A moment hierarchy for spins 1/2 and 3/2 on a rhombic dodecahedron

Sites 1, 3, 5, 7, 9, 11, 13, 14 have spin s = 3/2; sites 2, 4, 6, 8, 10, 12 have spin s = 1/2. H = Σ J Sᵢ·Sⱼ over 24 bonds:
J = 1 on the path 1–2–…–13, 1–4, 1–6, 2–7, 2–13, 3–12, 4–11, 5–10, 6–9, 8–13, 8–14, 10–14, 12–14
It has 4,194,304 states and 48 site symmetries. Enclose its ground-state energy E₀.

Bounds are rounded outwards (lower ones down, upper ones up). Gaps and percentages come from the printed bounds.

Luttinger–Tisza. As a matrix, J + diag(μ) ⪰ 0 for μ = 1.35 on {1,3,5,7,9,11,13,14} and 8.95 on {2,4,6,8,10,12}. Then H + ½Σ μSᵢ² is a sum of squares, and E₀ ≥ −½Σ μ s(s+1) = −½(8×1.35×3.75 + 6×8.95×0.75) ≥ −40.388. With s² instead, unentangled states have ⟨H⟩ ≥ −18.863.

Or split H into solvable pieces and their symmetry images, and add up the minima. S(A) sums the spins on the sites A:
  S₂·S(1,3,7,13) ≥ −(1/2)×(6 + 1) = −3.5 [6 images]
So E₀ ≥ −6×3.5 = −21. Luttinger–Tisza's optimum would make S₂·S(1,3,7,13) ≈ −6.7, below its minimum.

From above, couple spins of sizes a and b to c (a ⊗ b → c), step by step. In a coupled state Sᵢ acts as gᵢS(A) (projection theorem), with g = 1 at first. Joining A to B adds the energy K times the product S(A)·S(B), where K = Σ J gᵢgⱼ over the bonds between them:
  Align S(1,5,7,9) to 6: g = 1/4.
  Align S(2,4,8,10) to 2: g = 1/4.
  Align S(3,11,13,14) to 6: g = 1/4.
  S(3,11,13,14) with S₁₂, 6 ⊗ 1/2 → 11/2: product (35.75 − 42 − 0.75)/2 = −3.5, K = 4×1×(1/4) = 1, energy −3.5; g scales by (42 − 3.5)/35.75 = 14/13 and −1/13.
  S(1,5,7,9) with S₆, 6 ⊗ 1/2 → 11/2: product (35.75 − 42 − 0.75)/2 = −3.5, K = 4×1×(1/4) = 1, energy −3.5; g scales by (42 − 3.5)/35.75 = 14/13 and −1/13.
  S(1,5,6,7,9) with S(3,11,12,13,14), 11/2 ⊗ 11/2 → 11: product (132 − 35.75 − 35.75)/2 = 30.25, K = 0, energy 0; g scales by 1/2 and 1/2.
  S(1,3,5,6,7,9,11,12,13,14) with S(2,4,8,10), 11 ⊗ 2 → 9: product (90 − 132 − 6)/2 = −24, K = 16×1×(7/52)×(1/4) = 7/13, energy −168/13.
So E₀ ≤ −2×3.5 − 168/13 = −259/13, with S = 9.

Matrix-product states of spin 9 keeping 10, 30, 94 and 96 multiplets (2 s) certify E₀ ≤ −20.750, −20.7970, −20.7979 and −20.7979. From below, minimize ⟨H⟩ over moments that obey ⟨O†O⟩ ≥ 0 for O in a growing span of operators, and two commutator conditions that any ground state meets. Quadratics are Sᵢ·Sⱼ, Sᵢ×Sⱼ and the symmetric traceless tensors SᵢᵃSⱼᵇ (also with i = j). Gaps are relative to the best trial energy, −20.7979:
  the identity and the 14 spins, which is Luttinger–Tisza with the best μ (7 moments, <0.1 s): E₀ ≥ −40.250, gap 94%
  + quadratics on the 24 bonds (39 moments, <0.1 s): E₀ ≥ −22.259, gap 7.0%
  + quadratics on 60 pairs within distance 2 (112 moments, 0.1 s): E₀ ≥ −20.861, gap 0.30%
  + quadratics on all 91 pairs (125 moments, 0.2 s): E₀ ≥ −20.823, gap 0.12%
  + ⟨[H, Sᵢ·Sⱼ×Sₖ]⟩ = 0 (125 moments, 0.1 s): E₀ ≥ −20.821, gap 0.11%
  + ⟨[O†, [H, O]]⟩ ≥ 0 (125 moments, 0.6 s): E₀ ≥ −20.812, gap 0.068%
  + Sᵢ(Sⱼ·Sₖ) and Sᵢ·Sⱼ×Sₖ on connected sites (535 moments, 0.9 s): E₀ ≥ −20.8003, gap 0.012%
So −1.48574 ≤ E₀/14 ≤ −1.48556. Entanglement gains at least −18.863 + 20.7979 = 1.9349, and the enclosure's width, 0.0024, is 0.12% of that.

The quadratics gain 19.427 in reaching −20.823. That bound falls to −21.109 (1% of the gain lost) without Sᵢ·Sⱼ, falls to −21.593 (4% of the gain lost) without Sᵢ×Sⱼ and barely changes without the tensors.

Uncertified mean ⟨Sᵢ·Sⱼ⟩ in the last relaxation (trial state in brackets):
  distance 1: −0.87 (−0.87) on 24 pairs like 1–2
  distance 2: 2.21 (2.21) on 12 pairs like 1–3, 2.16 (2.16) on 12 pairs like 1–9, 0.22 (0.22) on 12 pairs like 2–4
  distance 3: −0.65 (−0.65) on 24 pairs like 1–8
  distance 4: 2.12 (2.12) on 4 pairs like 1–14, 0.20 (0.20) on 3 pairs like 2–10
The pieces' gap of 0.97% arises as the trial state's unrounded correlations give S₂·S(1,3,7,13) ≈ −3.47 against −3.5.

With ⟨H⟩ at most the trial energy, quadratics and commutators certify that in any ground state ⟨Sᵢ·Sⱼ⟩, averaged over the 12 pairs like 1–3, is in [2.19, 2.21], out of [−3.75, 2.25]. Likewise 89.7 ≤ S(S+1) ≤ 90.2, so the total spin is 9. As no loop is frustrated, Lieb–Mattis agrees.